Choosing moments to bound the energy of an acyclic C₁₄H₁₆ non-Kekulé diradical in the Hubbard model

The molecule is C₁₄H₁₆, with the SMILES [CH2]C(=C)C(C=C([CH2])C(=C)C=C)=CC=C. Its 14 carbons, numbered in that order, have one π orbital each, and the 13 bonds are 1–2–3, 4–5–6–7, 8–9, 10–11, 12–13–14, 2–4, 4–12, 6–8 and 8–10. The Hamiltonian is H = −t Σ hᵢⱼ + U Σ nᵢ↑nᵢ↓, where hᵢⱼ = Σσ (c†ᵢσ cⱼσ + h.c.) hops along a bond. Here t = 1 and U = 2, so energies are in units of t.

E₀ is the lowest energy of this finite lattice model with 14 π electrons. Which of 10 families of constraints raise a lower bound on it most?

Bounds are rounded outwards (lower ones down, upper ones up). Unless stated otherwise, gaps and percentages come from the printed numbers.

The Hückel levels are ±2.222, ±1.932, ±1.414, ±1.240, ±0.726, ±0.518 and 0 (twice), so 14 free electrons leave an open shell, with two in the two orbitals at 0, at a total of −16.10. With the interaction, the best determinant found, which breaks spin symmetry with |n↑ − n↓| up to 0.70, gives E₀ ≤ −9.8153, and a matrix-product state of bond dimension 200 gives E₀ ≤ −10.6866. Their difference, 0.8713, serves as the correlation energy.

A ground state makes the matrix ⟨A†B⟩ positive semidefinite for A, B in any list of operators, and has ⟨A†(Σnᵢ − 14)⟩ = 0, so the least ⟨H⟩ under these conditions is a lower bound. The first list has 1, cᵢσ, nᵢ, nᵢ↑nᵢ↓, cᵢ↑cᵢ↓, the spins Sᵢ and their adjoints. Averaging over spin rotations, particle–hole conjugation and the symmetry (1↔3) leaves 371 unknown moments, and the bound is −16.1026, which up to rounding is no better than dropping the interaction. No state has the optimal moments found. They make atom 8 empty, single and double with probabilities p₀ = 0.000, p₁ = 1.000 and p₂ = 0.000, for which Cauchy–Schwarz limits √(⟨h₆₈⟩² + ⟨h₈₉⟩² + ⟨h₈,₁₀⟩²) to √(8p₁)(√p₀ + √p₂) = 0.00, yet they have √(0.730² + 1.663² + 0.829²) = 2.00.

At atom 2 the equations of motion are
  [c₂↑, H] = −c₁↑ − c₃↑ − c₄↑ + 2n₂↓c₂↑,
  [n₂↓c₂↑, H] = 2n₂↓c₂↑ − (n₂↓c₁↑ − S⁻₂c₁↓ + c†₁↓c₂↑c₂↓) − (n₂↓c₃↑ − S⁻₂c₃↓ + c†₃↓c₂↑c₂↓) − (n₂↓c₄↑ − S⁻₂c₄↓ + c†₄↓c₂↑c₂↓).
They suggest some of these 10 candidates, each taken together with adjoints, spin-rotated images and i ↔ j:
- Hubbard operators: nᵢ↓cᵢ↑ on the 14 atoms
- bond hops: c†ᵢσ cⱼσ′ on the 13 bonds
- spin-dressed electrons: Sᶻᵢcⱼ↑ + S⁻ᵢcⱼ↓ on the 13 bonds
- charge-dressed electrons: nᵢcⱼ↑ on the 13 bonds
- pair-dressed holes: c†ⱼ↓cᵢ↑cᵢ↓ on the 13 bonds
- spin twists: Sᵢ×Sⱼ on the 13 bonds
- assisted hops: Σσ (nᵢ,−σ − ½)c†ᵢσ cⱼσ on the 13 bonds
- distant pair dressings: c†ₖ↓cᵢ↑cᵢ↓ on the 16 pairs i, k two bonds apart
- distant hops: c†ᵢσ cₖσ′ on the 16 pairs i, k two bonds apart
- three-site density matrices: ρ ⪰ 0 on the 16 connected triples

Each round tries every candidate left. The table gives the share of the remaining gap that it closes, and the best is kept. A row ends when its family is kept, and too large means over 3500 moments. Nothing tried in round 6 reaches 2%, so we stop there. Figures for sets whose bounds aren't printed use unrounded values.

candidate | round 1 | round 2 | round 3 | round 4 | round 5 | round 6
Hubbard operators | 86%
bond hops | 82% | 6% | 16% | 10% | 4% | 1%
spin-dressed electrons | 0% | 60%
charge-dressed electrons | 61% | 17% | 12% | 14% | 13%
pair-dressed holes | 53% | 10% | 5% | 18%
spin twists | 0% | 0% | 8% | 0% | 0% | 0%
assisted hops | 45% | 0% | 0% | 0.3% | 0.1% | 0.1%
distant pair dressings | 0% | 7% | 1% | 6% | 10% | too large
distant hops | 0% | 0% | 19% | 0% | 0% | 0%
three-site density matrices | 72% | 31% | 40%

round | added | moments | largest block | seconds for the kept set | E₀ ≥ | gap/correlation energy
1 | Hubbard operators | 486 | 26 | 0.3 | −11.4218 | 84%
2 | spin-dressed electrons | 871 | 50 | 0.7 | −10.9826 | 34%
3 | three-site density matrices | 1296 | 50 | 2.3 | −10.8634 | 20%
4 | pair-dressed holes | 1816 | 74 | 5.9 | −10.8323 | 17%
5 | charge-dressed electrons | 2544 | 98 | 13 | −10.8137 | 15%

The spin-dressed electrons work together with the Hubbard operators: they raise the bound by under 0.001 in round 1, but by 0.4392 in round 2. Once the Hubbard operators are in, the gain from bond hops falls from 4.465 to 0.046. Leaving one family out of the final set multiplies its gap by 2.1 (Hubbard operators), 2.4 (spin-dressed electrons), 1.56 (three-site density matrices), 1.19 (pair-dressed holes) and 1.15 (charge-dressed electrons).

Here are some uncertified moments of the optima found, beside the symmetry-averaged trial state's. Spin correlations are left out where the energy needn't fix them yet.

moment | round 1 | round 2 | round 5 | trial state
⟨n₁↑n₁↓⟩ | 0.076 | 0.094 | 0.103 | 0.104
⟨n₂↑n₂↓⟩ | 0.173 | 0.178 | 0.184 | 0.185
⟨n₄↑n₄↓⟩ | 0.158 | 0.173 | 0.179 | 0.187
⟨n₅↑n₅↓⟩ | 0.121 | 0.142 | 0.150 | 0.157
⟨n₆↑n₆↓⟩ | 0.167 | 0.175 | 0.181 | 0.185
⟨h₁₂⟩ | 1.226 | 1.198 | 1.202 | 1.203
⟨h₂₄⟩ | 0.749 | 0.774 | 0.750 | 0.733
⟨h₄₅⟩ | 1.140 | 1.137 | 1.139 | 1.150
⟨h₄,₁₂⟩ | 1.107 | 1.123 | 1.139 | 1.128
⟨h₅₆⟩ | 1.008 | 1.007 | 1.019 | 0.975
⟨S₁·S₂⟩ | – | −0.287 | −0.265 | −0.264
⟨S₂·S₄⟩ | – | −0.111 | −0.093 | −0.084
⟨S₄·S₅⟩ | – | −0.250 | −0.223 | −0.220
⟨S₄·S₁₂⟩ | – | −0.245 | −0.226 | −0.212

The mean occupations per one-electron orbital, each rounded on its own, are:

level | round 1 | round 2 | round 5 | trial state
−2.222 | 1.976 | 1.958 | 1.963 | 1.960
−1.932 | 1.968 | 1.953 | 1.955 | 1.952
−1.414 | 1.943 | 1.929 | 1.928 | 1.926
−1.240 | 1.927 | 1.924 | 1.922 | 1.919
−0.726 | 1.824 | 1.870 | 1.860 | 1.862
−0.518 | 1.719 | 1.800 | 1.810 | 1.830
0.000 | 1.000 | 1.000 | 1.000 | 1.000
0.518 | 0.281 | 0.200 | 0.190 | 0.170
0.726 | 0.176 | 0.130 | 0.140 | 0.138
1.240 | 0.073 | 0.076 | 0.078 | 0.081
1.414 | 0.057 | 0.071 | 0.072 | 0.074
1.932 | 0.032 | 0.047 | 0.045 | 0.048
2.222 | 0.024 | 0.042 | 0.037 | 0.040

With the multipliers checked in interval arithmetic, the families kept give −10.8137 ≤ E₀ ≤ −10.6866. For other values of U, here is the bracket with the first list and Hubbard operators, and the share of it that one more family closes.

U | 1 | 4 | 8 | 16
E₀ ≤ | −13.096 | −7.365 | −4.233 | −2.208
E₀ ≥ | −13.455 | −8.597 | −5.533 | −3.094
bond hops | 1% | 11% | 9% | 5%
spin-dressed electrons | 60% | 58% | 59% | 61%
charge-dressed electrons | 15% | 19% | 20% | 17%
pair-dressed holes | 11% | 8% | 5% | 2%
spin twists | 0% | 0% | 0% | 0%
assisted hops | 0% | 0% | 0% | 0%
distant pair dressings | 15% | 3% | 1% | 0.1%
distant hops | 0% | 0% | 0% | 0%
three-site density matrices | 30% | 34% | 39% | 44%